Squares of differential operators for a quartic dispersion

(a) On the line, with p = −i d/dx, let H = p⁴ + (1/2)px²p + 4x⁴ + (1/2)x². Enclose E₀, the infimum of ⟨H⟩.
(b) As in (a), with H = p⁴ + (1/2)px²p + 4x⁴ + 4x².
(c) As in (a), with H = p⁴ + (1/2)px²p + 4x⁴ + 6x².

Bounds are rounded outwards (lower ones down, upper ones up). Gaps and percentages come from the rounded numbers as printed.

(a) H is real, so take ψ real. Products are reduced by parts: ∫fψψ′ = −½∫f′ψ², ∫fψ′ψ″ = −½∫f′ψ′² and ∫fψψ″ = ∫(½f″ψ² − fψ′²).

The squares
  ‖ψ″ − (1/4)x²ψ + ψ‖² = ⟨p⁴ + (1/2)px²p − 2p² + (1/16)x⁴ − (1/2)x² + 1/2⟩
  (63/16)‖x²ψ − (4/9)ψ‖² = ⟨(63/16)x⁴ − (7/2)x² + 7/9⟩
  2‖ψ′ + (3/2)xψ‖² = ⟨2p² + (9/2)x² − 3⟩
add up to ⟨H − 31/18⟩, so E₀ ≥ 31/18 > 1.722.

Mixing xψ′ into the squares does better:
  ‖ψ″ + 2x²ψ + (53/25)xψ′ + (27/25)ψ‖² = ⟨p⁴ + (309/625)px²p − (107/25)p² + 4x⁴ − (42/5)x² + 1798/625⟩
  (7/1250)‖xψ′ − (12/7)ψ‖² = ⟨(7/1250)px²p + 114/4375⟩
  (107/25)‖ψ′ + (154/107)xψ‖² = ⟨(107/25)p² + (23716/2675)x² − 154/25⟩
  (183/5350)‖xψ‖² = ⟨(183/5350)x²⟩
These add up to ⟨H − 114/35⟩, so E₀ ≥ 114/35 > 3.257.

The state e^(−3x²/4) has ⟨p⁴⟩ = 27/16, ⟨px²p⟩ = 3/4, ⟨x⁴⟩ = 1/3 and ⟨x²⟩ = 1/3, so E₀ ≤ 27/16 + 3/8 + 4/3 + 1/6 = 57/16 < 3.563.

The state (1 − x²/6)e^(−x²/2) has ⟨p⁴⟩ = 235/164, ⟨px²p⟩ = 131/164, ⟨x⁴⟩ = 59/164 and ⟨x²⟩ = 29/82, so E₀ ≤ 235/164 + 131/328 + 59/41 + 29/164 = 1131/328 < 3.449.

So 3.257 ≤ E₀ ≤ 3.449, a gap of 6.1% of the height above the least value of H's Weyl symbol (3.15). Numerically (uncertified) E₀ ≈ 3.4018. On the same scale the lower bounds 1.722 and 3.257 miss it by 53% and 4.6%, and the upper bounds 3.563 and 3.449 by 5.1% and 1.5%.

(b) The squares
  ‖ψ″ − (1/4)x²ψ + ψ‖² = ⟨p⁴ + (1/2)px²p − 2p² + (1/16)x⁴ − (1/2)x² + 1/2⟩
  (63/16)‖x²ψ − (16/63)ψ‖² = ⟨(63/16)x⁴ − 2x² + 16/63⟩
  2‖ψ′ + (7/4)xψ‖² = ⟨2p² + (49/8)x² − 7/2⟩
  (3/8)‖xψ‖² = ⟨(3/8)x²⟩
add up to ⟨H − 173/63⟩, so E₀ ≥ 173/63 > 2.746.

Mixing xψ′ into the squares does better:
  ‖ψ″ + 2x²ψ + (53/25)xψ′ + (31/25)ψ‖² = ⟨p⁴ + (309/625)px²p − (23/5)p² + 4x⁴ − (194/25)x² + 1818/625⟩
  (7/1250)‖xψ′ + 2ψ‖² = ⟨(7/1250)px²p + 7/625⟩
  (23/5)‖ψ′ + (183/115)xψ‖² = ⟨(23/5)p² + (33489/2875)x² − 183/25⟩
  (321/2875)‖xψ‖² = ⟨(321/2875)x²⟩
These add up to ⟨H − 22/5⟩, so E₀ ≥ 22/5 = 4.4.

The state e^(−3x²/4) has ⟨p⁴⟩ = 27/16, ⟨px²p⟩ = 3/4, ⟨x⁴⟩ = 1/3 and ⟨x²⟩ = 1/3, so E₀ ≤ 27/16 + 3/8 + 4/3 + 4/3 = 227/48 < 4.730.

The state (1 − x²/5)e^(−x²/2) has ⟨p⁴⟩ = 537/332, ⟨px²p⟩ = 273/332, ⟨x⁴⟩ = 105/332 and ⟨x²⟩ = 55/166, so E₀ ≤ 537/332 + 273/664 + 105/83 + 110/83 = 3067/664 < 4.619.

So 4.400 ≤ E₀ ≤ 4.619, a gap of 5.1% of the height above the least value of H's Weyl symbol (4.32). Numerically (uncertified) E₀ ≈ 4.5700. On the same scale the lower bounds 2.746 and 4.400 miss it by 42% and 3.9%, and the upper bounds 4.730 and 4.619 by 3.7% and 1.1%.

(c) The squares
  ‖ψ″ − (1/4)x²ψ + ψ‖² = ⟨p⁴ + (1/2)px²p − 2p² + (1/16)x⁴ − (1/2)x² + 1/2⟩
  (63/16)‖x²ψ − (4/21)ψ‖² = ⟨(63/16)x⁴ − (3/2)x² + 1/7⟩
  2‖ψ′ + 2xψ‖² = ⟨2p² + 8x² − 4⟩
add up to ⟨H − 47/14⟩, so E₀ ≥ 47/14 > 3.357.

Mixing xψ′ into the squares does better:
  ‖ψ″ + 2x²ψ + (21/10)xψ′ + (13/10)ψ‖² = ⟨p⁴ + (41/100)px²p − (47/10)p² + 4x⁴ − (37/5)x² + 74/25⟩
  (9/100)‖xψ′ + (7/9)ψ‖² = ⟨(9/100)px²p − 7/450⟩
  (47/10)‖ψ′ + (79/47)xψ‖² = ⟨(47/10)p² + (6241/470)x² − 79/10⟩
  (57/470)‖xψ‖² = ⟨(57/470)x²⟩
These add up to ⟨H − 223/45⟩, so E₀ ≥ 223/45 > 4.955.

The state e^(−3x²/4) has ⟨p⁴⟩ = 27/16, ⟨px²p⟩ = 3/4, ⟨x⁴⟩ = 1/3 and ⟨x²⟩ = 1/3, so E₀ ≤ 27/16 + 3/8 + 4/3 + 2 = 259/48 < 5.396.

The state (1 − x²/5)e^(−3x²/5) has ⟨p⁴⟩ = 423/205, ⟨px²p⟩ = 131/164, ⟨x⁴⟩ = 1475/5904 and ⟨x²⟩ = 145/492, so E₀ ≤ 423/205 + 131/328 + 1475/1476 + 145/82 = 77201/14760 < 5.231.

So 4.955 ≤ E₀ ≤ 5.231, a gap of 5.6% of the height above the least value of H's Weyl symbol (4.94). Numerically (uncertified) E₀ ≈ 5.1909. On the same scale the lower bounds 3.357 and 4.955 miss it by 37% and 4.8%, and the upper bounds 5.396 and 5.231 by 4.2% and 0.81%.